The order of the low levels of LiHeH₂⁵⁺ (line, R = 0.8 bohr)

Two electrons move in the continuum around fixed nuclei: Li, H(1), He and H(2) lie on a line in that order, with spacing R, where R = 0.8. In atomic units Ĥ = h₁ + h₂ + 1/r₁₂, with h = −∇²/2 − 3/r_Li − 1/r_H(1) − 2/r_He − 1/r_H(2). Energies omit the nuclear repulsion, 2·2/0.8 + 3/0.8 + 1/1.6 + 6/1.6 + 3/2.4 = 14.375. The point group is C∞v, of whose rotations about the z axis only multiples of 45° are used to sort the states. Levels are numbered 1¹Σ⁺, 2¹Σ⁺, … in each sector. How much of their order can be proved?

Bounds are rounded outwards (lower ones down, upper ones up). Gaps come from the printed numbers.

The states of h below −1.57 are counted by the eigenvalues above 1 of its Birman–Schwinger kernel. Expanding that in 1540 Sturmians, with a bound on the rest, shows that eigenvalue number 19 is at most 0.974, so there are only 18: 8×σ + 4×π + δ. Gaussian orbitals |i⟩ approximate those, and 3×π + 5×σ + δ more allow for correlation. Bounds on their residuals prove h ≥ Σ eᵢ|i⟩⟨i| − 1.57(1 − P), where P projects on all 31. These are the main ones used below, with their radius about the centre of charge, their mean inverse distance from each kind of centre (which shows where they sit) and their e:

orbital | √⟨r²⟩ | ⟨1/r_Li⟩ | ⟨1/r_H(1)⟩ | ⟨1/r_He⟩ | ⟨1/r_H(2)⟩ | e
1σ | 0.946 | 2.73 | 1.50 | 0.79 | 0.48 | −7.608
2σ | 0.966 | 1.01 | 1.27 | 2.10 | 1.08 | −6.120
3σ | 1.32 | 1.00 | 1.28 | 1.10 | 1.17 | −3.865
1π | 1.33 | 0.85 | 0.95 | 0.79 | 0.56 | −3.631
4σ | 1.9 | 0.80 | 0.70 | 0.63 | 0.45 | −2.938
5σ | 2.1 | 0.67 | 0.67 | 0.85 | 0.71 | −2.663

Without repulsion a configuration has its bare energy, the sum of its e. A state with an electron outside P is only known to lie above −7.608 − 1.57 = −9.178, a ceiling on every bound from these orbitals. Bazley's projection restores part of the repulsion: by Cauchy–Schwarz, 1/r₁₂ is at least the operator that is (Q r₁₂ Q)⁻¹ on a set Q of configurations and 0 elsewhere, so that replacement lowers every level. Here Q holds all 961 products, and the true Ĥ in the same space gives upper bounds (21 s). Each gap is relative to the level's distance below the one-electron ion at −7.604.

level | leading configuration (uncertified) | its bare energy | lower | upper | gap
1¹Σ⁺ | (1σ)² 87% | −7.608 − 7.608 = −15.216 | −13.817 | −13.732 | 1.4%
1³Σ⁺ | 1σ 2σ 99% | −7.608 − 6.120 = −13.728 | −13.038 | −13.024 | 0.26%
2¹Σ⁺ | 1σ 2σ 84% | −7.608 − 6.120 = −13.728 | −12.693 | −12.606 | 1.7%
3¹Σ⁺ | (2σ)² 94% | −6.120 − 6.120 = −12.240 | −11.069 | −10.983 | 2.5%
2³Σ⁺ | 1σ 3σ 96% | −7.608 − 3.865 = −11.473 | −10.756 | −10.737 | 0.61%
4¹Σ⁺ | 1σ 3σ 87% | −7.608 − 3.865 = −11.473 | −10.578 | −10.516 | 2.1%
1³Π | 1σ 1π 97% | −7.608 − 3.631 = −11.239 | −10.512 | −10.496 | 0.55%
1¹Π | 1σ 1π 93% | −7.608 − 3.631 = −11.239 | −10.437 | −10.408 | 1.0%
3³Σ⁺ | 1σ 4σ 93% | −7.608 − 2.938 = −10.546 | −9.949 | −9.936 | 0.56%
5¹Σ⁺ | 1σ 4σ 83% | −7.608 − 2.938 = −10.546 | −9.898 | −9.865 | 1.5%
4³Σ⁺ | 1σ 5σ 92% | −7.608 − 2.663 = −10.271 | −9.698 | −9.669 | 1.4%

The same calculation puts every other level at −9.655 or above, so exactly 5·1 + 1·2 + 4·3 + 1·6 = 25 states lie lower, counting each level's spin and spatial degeneracy. The proved order is 1¹Σ⁺ < 1³Σ⁺ < 2¹Σ⁺ < 3¹Σ⁺ < 2³Σ⁺ < 4¹Σ⁺ < 1³Π < 1¹Π < 3³Σ⁺ < 5¹Σ⁺ < 4³Σ⁺.

Separate Temple–Lehmann bounds with correlated Gaussians narrow 1¹Σ⁺ to [−13.738318, −13.738136], 1³Σ⁺ to [−13.0257087, −13.0256341] and 1³Π to [−10.499336, −10.498499].

Where one configuration makes up at least half of both a triplet and a singlet of the same symmetry, the best of these enclosures test Hund's rule. The means are those of the pure configuration in each spin:

configuration | levels | ⟨r₁₂⟩ | ⟨1/r₁₂⟩ | singlet − triplet | lower level
1σ 2σ | 1³Σ⁺, 2¹Σ⁺ | 1.58, 1.30 | 0.713, 1.11 | [0.3326341, 0.4197087] | triplet
1σ 3σ | 2³Σ⁺, 4¹Σ⁺ | 1.64, 1.54 | 0.768, 1.04 | [0.159, 0.240] | triplet
1σ 1π | 1³Π, 1¹Π | 1.51, 1.39 | 0.779, 0.927 | [0.061499, 0.091336] | triplet
1σ 4σ | 3³Σ⁺, 5¹Σ⁺ | 1.81, 1.78 | 0.642, 0.750 | [0.038, 0.084] | triplet